Spin conditions in density-matrix bounds: H₃PCH₂⁺, (5e, 5o)

The model geometry is Cs, with these bond lengths in Å: C–P 1.76; C–H1, C–H2 1.09; P–H3, P–H5 1.40; P–H4 1.41. Angles: H4–P–C 113°, H3–P–C 112°, H1–C–P 120°. Dihedrals: H4–P–C–H1 −89°, H3–P–C–H1 31°, H5–P–C–H1 151°. H is the Coulomb Hamiltonian of 5 electrons in the 5 natural orbitals of a ²A′ CASSCF/cc-pVDZ solution, with 10 inner orbitals (8 a′, 2 a″) kept full. This finite model is defined by its integrals in double precision, and its lower bounds say nothing about the continuum.

Orbitals (Cs labels; main atomic weights):
1 (a′): σ(C–H); H1/H2 1s 42%, C 2s 37%
2 (a″): σ(C–H); C 2p 59%, H1/H2 1s 39%
3 (a′): C 2p
4 (a′): σ*(C–H); H1/H2 1s 54%, C 2s 33%
5 (a″): σ*(C–H); H1/H2 1s 59%, C 2p 38%

The determinant Φ with occupations |22100⟩ and unpaired spins up lies at −381.2082 hartree. E is H's lowest doublet eigenvalue, in millihartree (mEh) from there, and −E will be called the correlation energy. How much does each way of imposing the spin tighten the lower bound, and can the bounds order the doublet and the quartet of this H?

Energy bounds are rounded outwards (lower ones down, upper ones up). The gaps and percentages that follow come from the printed numbers, and are rounded up where marked ≤.

⟨H⟩ is linear in the one- and two-electron density matrices (the moments), so its minimum under conditions that every state obeys is a lower bound, here certified in interval arithmetic. The minimizing moments are called the optimum. With annihilators a, occupations n = a†a and their total N, ⟨B†B⟩ ≥ 0 for any linear combination B of monomials aa (D), a†a† (Q) or a†a (G). For aaa (T1) or a†aa (T2), the three-electron terms cancel in ⟨B†B + BB†⟩ ≥ 0. T2′ is ⟨B†B + CC†⟩ ≥ 0, where C is of type a†aa and B adds single annihilators to it.

Full CI (39 ²A′ functions) gives a state Ψ with the leading weights |22100⟩ 0.979, |11111⟩ 0.0072, |20102⟩ 0.0040, |12110⟩ 0.0033, |02120⟩ 0.0030, |20120⟩ 0.0018 and occupations 1.982, 1.980, 1.000, 0.020, 0.018. Ψ proves E ≤ −35.515 and is numerically exact, so a lower bound's gap to that is its own slack. The lowest quartet (⁴A″, led by |21110⟩ 0.826, |12101⟩ 0.166) is at most 646.992 and the lowest sextet (⁶A′, led by |11111⟩ 1.00) is at most 1372.9.

With only ⟨X(N − 5)⟩ = 0, for X = 1 or a†a, every spin is admitted. ⟨X(S_z − 1/2)⟩ = 0 admits every S ≥ 1/2. ⟨S²⟩ = 3/4 can also be put on spin-averaged moments. One can also fix ⟨S²⟩ together with any S_z of the doublet. In the top component, S_z = 1/2, which is Ψ's and has 3 ↑ and 2 ↓ electrons, ⟨S₋S₊⟩ = 3/4 − 1/2×3/2 = 0, so ⟨XS₊⟩ = 0 as well.

Lower bounds on E, with gaps over the correlation energy:
imposed | moments | DQG | DQG+T1 | DQG+T1+T2′ | seconds | ⟨S²⟩ at DQG
no spin | 106 | −41.38 (17%) | −36.084 (1.6%) | −35.540 (0.070%) | 0.03/0.06/0.2 | 0.74
S², averaged | 106 | −41.32 (16%) | −35.935 (1.2%) | −35.540 (0.070%) | 0.03/0.04/0.2 | 0.75
S_z = 1/2 alone | 249 | −36.486 (2.7%) | −35.560 (0.13%) | −35.517 (≤ 0.0057%) | 0.09/0.1/0.6 | 0.75
S², S_z = 1/2, S₊ | 249 | −36.453 (2.6%) | −35.559 (0.12%) | −35.516 (≤ 0.0029%) | 0.07/0.1/0.7 | 0.75

The top component closes 84% of the averaged DQG gap.

Even in the top component, the DQG optimum violates T1, for example on orbitals 1, 2 [σ(C–H)], 3 [C 2p] and 4 [σ*(C–H)]. Take B₁ = a₄↓a₃↑a₂↑ and B₂ = a₃↓a₂↑a₁↑ (braces are anticommutators).
rounded mean of | Ψ | DQG
{B₁†, B₁} = n₂↑n₃↑n₄↓ + (1−n₂↑)(1−n₃↑)(1−n₄↓) = 1 − n₂↑ − n₃↑ − n₄↓ + n₂↑n₃↑ + n₂↑n₄↓ + n₃↑n₄↓ | 0.0049 | 0.0062
{B₂†, B₂} = n₁↑n₂↑n₃↓ + (1−n₁↑)(1−n₂↑)(1−n₃↓) | 0.0030 | 0.0013
{B₁†, B₂} = −[n₂↑ + (1−n₂↑)]a†₃↑a†₄↓a₃↓a₁↑ = −a†₃↑a†₄↓a₃↓a₁↑ | 0.0034 | 0.0039
In the last column the cross term's size exceeds the Cauchy–Schwarz limit √(0.0062×0.0013) = 0.0028. For B = B₁ − 2B₂, ⟨B†B + BB†⟩ = 0.0062 + 4×0.0013 − 4×0.0039 = −0.0042, against 0.0033 in Ψ. Alone, this 2×2 block gives E ≥ −36.423, closing 3.2% of the gap.

There too, the DQG optimum violates T2, for example on orbitals 1, 2 [σ(C–H)], 3 [C 2p] and 4 [σ*(C–H)]. Take B₁ = a†₃↓a₄↓a₂↑ and B₂ = a†₃↑a₂↑a₁↑.
rounded mean of | Ψ | DQG
{B₁†, B₁} = n₂↑(1−n₃↓)n₄↓ + (1−n₂↑)n₃↓(1−n₄↓) = n₃↓ − n₂↑n₃↓ + n₂↑n₄↓ − n₃↓n₄↓ | 0.0049 | 0.0057
{B₂†, B₂} = n₁↑n₂↑(1−n₃↑) + (1−n₁↑)(1−n₂↑)n₃↑ | 0.0030 | 0.0012
{B₁†, B₂} = −[n₂↑ + (1−n₂↑)]a†₃↑a†₄↓a₃↓a₁↑ = −a†₃↑a†₄↓a₃↓a₁↑ | 0.0034 | 0.0039
In the last column the cross term's size exceeds the Cauchy–Schwarz limit √(0.0057×0.0012) = 0.0026. For B = B₁ − 2B₂, ⟨B†B + BB†⟩ = 0.0057 + 4×0.0012 − 4×0.0039 = −0.0051, against 0.0033 in Ψ. Alone, this 2×2 block gives E ≥ −36.401, closing 5.5% of the gap.

With averaged moments, the DQG optimum violates T1, for example on orbitals 2 [σ(C–H)], 3 [C 2p] and 5 [σ*(C–H)]. For B = a₅↑a₃↓a₂↑, {B†, B} = n₂↑n₃↓n₅↑ + (1−n₂↑)(1−n₃↓)(1−n₅↑) = 1 − n₂↑ − n₃↓ − n₅↑ + n₂↑n₃↓ + n₂↑n₅↑ + n₃↓n₅↑ has the mean 0.0031 in the averaged Ψ, but −0.0020 in that optimum.

The quartet is bounded with averaged moments and ⟨S²⟩ = 15/4. With the top component's bounds and the two trial energies, that encloses its height above the doublet.
conditions | quartet ≥ | at least | at most
DQG | 480.2 | 480.2 − (−35.515) = 515.715 | 646.992 − (−36.453) = 683.445
DQG+T1 | 491.7 | 491.7 − (−35.515) = 527.215 | 646.992 − (−35.559) = 682.551
DQG+T1+T2′ | 492.1 | 492.1 − (−35.515) = 527.615 | 646.992 − (−35.516) = 682.508
DQG proves that the doublet is the lower of the two in these orbitals, and the last rung pins the splitting to a width of 154.893, or 23% of the trial energies' difference.